A one-dimensional cluster A₃BC with contact forces

The real line holds three bosons A of mass 4, one particle B of mass 1 and one particle C of mass 1. H = Σpᵢ²/2mᵢ + Σgᵢⱼδ(xᵢ − xⱼ) over ten pairs (ħ = 1), where g(AA) = 1, g(AB) = −2, g(AC) = −4 and g(BC) = 0. Is A₃BC stable, and where is the bottom E of its spectrum?

Decimal bounds, including those on the margin of stability, are rounded outwards (lower ones down, upper ones up). Percentages come from the printed bounds.

A pair of reduced mass μ has the cusp exp(−κ|x|), with κ = −μg: κ(AA) = −1 × 2 = −2, κ(AB) = 2 × 4/5 = 8/5, κ(AC) = 4 × 4/5 = 16/5 and κ(BC) = 0 × 1/2 = 0. So AB is bound at −½ × 8/5 × 2 = −8/5 and AC is bound at −½ × 16/5 × 4 = −32/5.

Hall–Post: the internal kinetic energy is the sum of the pairs' relative ones with weights (mᵢ + mⱼ)/14, and each weight divides that pair's energy. Dropping the AA repulsion leaves E ≥ −3 × (8/5)/(5/14) − 3 × (32/5)/(5/14) = −336/5 = −67.2000.

Barta: E is at least the least Hψ/ψ of any positive ψ. The product ψ of the ten cusps cancels every δ, and decays in each gap at the rate a = Σκ of the pairs spanning it. With vᵢ = −∂ᵢ ln ψ/mᵢ, the ten orderings up to reflection have
ordering | a | v | Hψ/ψ = −Σ½mv² | probability
AAABC | 4/5, 28/5, 72/5, 48/5 | −1/5, −6/5, −11/5, 24/5, 48/5 | −1756/25 | 5/1306
AAACB | 4/5, 28/5, 72/5, 24/5 | −1/5, −6/5, −11/5, 48/5, 24/5 | −1756/25 | 5/653
AABAC | 4/5, 28/5, 4, 48/5 | −1/5, −6/5, 8/5, −7/5, 48/5 | −1356/25 | 9/653
AABCA | 4/5, 28/5, 4, 4/5 | −1/5, −6/5, 8/5, 16/5, 1/5 | −236/25 | 108/653
AACAB | 4/5, 28/5, 12/5, 24/5 | −1/5, −6/5, 16/5, −3/5, 24/5 | −508/25 | 30/653
AACBA | 4/5, 28/5, 12/5, 4/5 | −1/5, −6/5, 16/5, 8/5, 1/5 | −236/25 | 180/653
ABAAC | 4/5, 12/5, 4, 48/5 | −1/5, −8/5, −2/5, −7/5, 48/5 | −1292/25 | 21/653
ABACA | 4/5, 12/5, 4, 4/5 | −1/5, −8/5, −2/5, 16/5, 1/5 | −172/25 | 252/653
ACAAB | 4/5, 4, 12/5, 24/5 | −1/5, −16/5, 2/5, −3/5, 24/5 | −444/25 | 42/653
BAAAC | 24/5, 12/5, 4, 48/5 | −24/5, 3/5, −2/5, −7/5, 48/5 | −1564/25 | 7/1306
The least value, in AAABC and AAACB, proves E ≥ −1756/25 = −70.2400. The probabilities go as 1/Πa, and averaging gives E ≤ −40636/3265 ≤ −12.4459.

The v need not be a gradient. Squaring ∂ᵢ + mᵢvᵢ proves E ≥ −max Σ½mv² whenever the separation speeds of two neighbours, before and after their exchange, add up to at least −2g: −2 for AA, 4 for AB, 8 for AC and 0 for BC. The optimum rounds to this, with v reversed and negated in mirror images.
ordering | v | Σ½mv²
AAABC | 0, −0.66, −1.66, 2.88, 6.39 | 30.94565
AAACB | 0, −0.66, −1.66, 6.39, 2.88 | 30.94565
AABAC | −0.58, −1.58, 0.74, 0.2, 7.06 | 30.9412
AABCA | −1.21, −2.21, 0.37, 1.75, 2.89 | 31.0003
AACAB | −1.17, −2.17, 1.78, 1.73, 4.72 | 30.8648
AACBA | −1.27, −2.27, 2.84, 1.46, 2.47 | 30.832
ABAAC | −1.51, −1.16, 0.52, −0.48, 7.03 | 30.94505
ABACA | −2.25, −2.02, −0.6, 2.29, 2.78 | 30.96405
ACAAB | −2.56, −2.5, 1.55, 0.55, 4.32 | 30.9734
BAAAC | −2.96, 0.69, −0.31, −1.31, 6.63 | 30.93585
In BAAAC, for instance, BA has 3.65 + 0.35 = 4 with ABAAC, AA has 2 × (−1) = −2 and AC has 7.94 + 0.06 = 8 with BAACA. Hence E ≥ −31.0003.

For an upper bound, let the rate in a gap depend freely on the two groups that it separates: a = 5.5 for A–A₂BC, 4.3 for B–A₃C, 7.6 for C–A₃B, 9.5 for A₂–ABC, 6.7 for AB–A₂C, 7.9 for AC–A₂B and 11.9 for BC–A₃.
ordering | probability, rounded to sum to 1 | v | Σ½mv² | contacts Σga
AAABC | 0.0425 | −1.375, −1, −0.6, 4.3, 7.6 | 44.63 | 5.5 + 9.5 − 23.8 = −8.8
AAACB | 0.0751 | −1.375, −1, −0.6, 7.6, 4.3 | 44.63 | 5.5 + 9.5 − 47.6 = −32.6
AABAC | 0.0640 | −1.375, −1, 1.6, 0.075, 7.6 | 35.95 | 5.5 − 19 − 15.8 − 30.4 = −59.7
AABCA | 0.0884 | −1.375, −1, 1.6, 2.4, 1.375 | 13.72 | 5.5 − 19 − 22 = −35.5
AACAB | 0.1333 | −1.375, −1, 2.8, 0.6, 4.3 | 19.67 | 5.5 − 38 − 26.8 − 8.6 = −67.9
AACBA | 0.1043 | −1.375, −1, 2.8, 1.2, 1.375 | 14.20 | 5.5 − 38 − 11 = −43.5
ABAAC | 0.0907 | −1.375, −1.2, −0.3, 0.075, 7.6 | 33.57 | −11 − 13.4 + 7.9 − 30.4 = −46.9
ABACA | 0.1254 | −1.375, −1.2, −0.3, 2.4, 1.375 | 11.34 | −11 − 13.4 − 31.6 − 22 = −78
ACAAB | 0.1603 | −1.375, −2.4, 0.3, 0.6, 4.3 | 16.81 | −22 − 31.6 + 6.7 − 8.6 = −55.5
BAAAC | 0.1160 | −4.3, −0.6, −0.3, 0.075, 7.6 | 39.04 | −8.6 + 6.7 + 7.9 − 30.4 = −24.4
The unrounded entries give E ≤ −24.5772, and sums of 3, 8 and 24 such functions, with identical particles told apart and then symmetrized, give −25.4641, −25.9525 and −26.1115 (4.0 s).

Against E ≤ −26.1115, relative gaps are 157% for Hall–Post, 169% for Barta and 18% for the unrounded v, whose bound is −30.9344 (30 ms). Dropping the AA repulsion lowers that to −36.900. Uncertified, the optimum's multipliers (and the trial state) give probability 0.126 (0.152) to ACAAB, 0.120 (0.138) to AACAB and 0.195 (0.121) to BAAAC, the trial state's three likeliest orderings, while ⟨δ⟩ is 1.16 (2.20) for AA, 2.44 (2.52) for AB, 4.22 (3.64) for AC and 2.16 (2.12) for BC.

The same bound on the fragments gives thresholds of at least −23.4476 for B + A₃C, at least −19.1459 for A + A₂BC, at least −16.4158 for AB + A₂C, at least −10.0942 for AC + A₂B, at least −8.0527 for A₂ + ABC, at least −5.5629 for C + A₃B and 0 for BC + A₃. So A₃BC is stable, by at least 2.6639, or about 10% of |E|.